A four-state model of the electric field gradient at N in GaN, bounded by hand

GaN has a bond of 1.72 Å, with z pointing from Ga to N. Take the Coulomb Hamiltonian Ĥ of 8 electrons (30 more are frozen) in 8 orbitals: 8σ² 9σ² 4π⁴ of Hartree–Fock (RHF) in cc-pVTZ, and the 4 virtual combinations closest to the STO-3G space. A is the electric field gradient at N, Σq(3z² − r²)/r⁵ over all other charges q, about that nucleus (in a.u.).

Keep only the RHF determinant Φ and the normalized parts 9σ 4π → 10σ 5π of ĤΦ, 4π → 5π of AΦ and 4π² → 10σ² of ĤΦ. In that order, rounding defines a finite model. With rows separated by semicolons, the energy above Φ's, in 0.01 Eh, is
H = [0, 15, 0, 3; 15, 62, −16, −1; 0, −16, 45, 1; 3, −1, 1, 14],
and A = 3.144 + 0.1B, with
B = [0, 0, 9, 0; 0, −16, −6, 0; 9, −6, −6, 0; 0, 0, 0, −40].
Enclose ⟨B⟩ in the lowest eigenvector ψ of H, whose eigenvalue is E₀. Bounds are rounded outwards.

The bounds on s² and 2sΔ, and the second proof's energy U, are rounded up before they are used. Widths and the percentage come from the printed numbers.

Without its first row and column, H has Gershgorin discs that start at 62 − 16 − 1 = 45, 45 − 16 − 1 = 28 and 14 − 1 − 1 = 12. By interlacing, its second eigenvalue is at least β = 12. The discs of B give −40 ≤ B ≤ 9. A trial vector with mean energy U and variance σ² is within an angle of ψ whose sine s obeys s² ≤ σ²/(σ² + (β − U)²). If B has mean b and variance Δ² in it, splitting ψ along and across it gives b − 2sΔ − s²(b + 40) ≤ ⟨B⟩ ≤ b + 2sΔ + s²(9 − b).

Φ itself has U = b = 0, σ² = 15² + 3² = 234 and Δ² = 9² = 81. So s² ≤ 234/(234 + 12²) ≈ 0.620, 2sΔ ≤ 14.2, and ⟨B⟩ lies in [−39, 20].

First-order perturbation theory gives (1, −15/62, 0/45, −3/14), and 20 times that rounds to v = (20, −5, 0, −4). Then v·v = 441, Hv = (−87, −6, 76, 9) and Bv = (0, 80, 210, 160), so U = −1746/441 ≈ −3.9592, σ² = 13462/441 − U² ≈ 14.851, b = −1040/441 ≈ −2.358 and Δ² = 76100/441 − b² ≈ 167.0. So s² ≤ 14.851/(14.851 + 15.959²) ≈ 0.0551, 2sΔ ≤ 6.07, and ⟨B⟩ lies in [−11, 5].

Correcting each entry but the first by its residual over H_ii − U gives (20, −5 + 25.8/66, −76/49, −4 + 6.8/18), and 5 times that rounds to v = (100, −23, −8, −18). Then v·v = 10917, Hv = (−399, 220, −10, 63) and Bv = (−72, 416, 1086, 720), so U = −46014/10917 ≈ −4.21489, σ² = 211670/10917 − U² ≈ 1.6237, b = −38416/10917 ≈ −3.519 and Δ² = 1876036/10917 − b² ≈ 159.5. So s² ≤ 1.6237/(1.6237 + 16.215²) ≈ 0.00614, 2sΔ ≤ 1.98, and ⟨B⟩ lies in [−5.8, −1.4].

A second proof needs no gap. If H + λB − L is positive, its mean in ψ gives λ⟨B⟩ ≥ L − E₀ ≥ L − U, with U = −4.214 from the last v. Each L is just under the lowest eigenvalue of H + λB, found numerically, at the best of 12 round λ of each sign. For λ = 0.05 and L = −4.425 that matrix is [4.425, 15, 0.45, 3; 15, 65.625, −16.3, −1; 0.45, −16.3, 49.125, 1; 3, −1, 1, 16.425]. Eliminating from the last row up, exactly but shown rounded, leaves [3.8771, 15.1826, 0.2674; 15.1826, 65.5641, −16.2391; 0.2674, −16.2391, 49.0641], then [3.8756, 15.2711; 15.2711, 60.1893], and finally 3.8756 − 15.2711²/60.1893 ≈ 0.001. All pivots are positive, so ⟨B⟩ ≥ (−4.425 + 4.214)/0.05 = −4.22.

For λ = −0.1 and L = −3.932 that matrix is [3.932, 15, −0.9, 3; 15, 67.532, −15.4, −1; −0.9, −15.4, 49.532, 1; 3, −1, 1, 21.932]. Eliminating from the last row up, exactly but shown rounded, leaves [3.5216, 15.1368, −1.0368; 15.1368, 67.4864, −15.3544; −1.0368, −15.3544, 49.4864], then [3.4999, 14.8151; 14.8151, 62.7223], and finally 3.4999 − 14.8151²/62.7223 ≈ 0.0006. All pivots are positive, so ⟨B⟩ ≤ (−3.932 + 4.214)/(−0.1) = −2.82.

The second proof's interval is 3.1 times narrower than the first proof's best. Together they put ⟨B⟩ in [−4.22, −2.82], and this model's ⟨A⟩ in [2.722, 2.862] a.u. Diagonalization (uncertified) gives E₀ = −4.237, a second eigenvalue of 14.5 against β = 12, and ⟨B⟩ = −3.499, of whose size the width is 40%. With all ¹A₁ states of these orbitals, ⟨A⟩ would be 1.78; the bounds cover neither the truncation nor the rounding.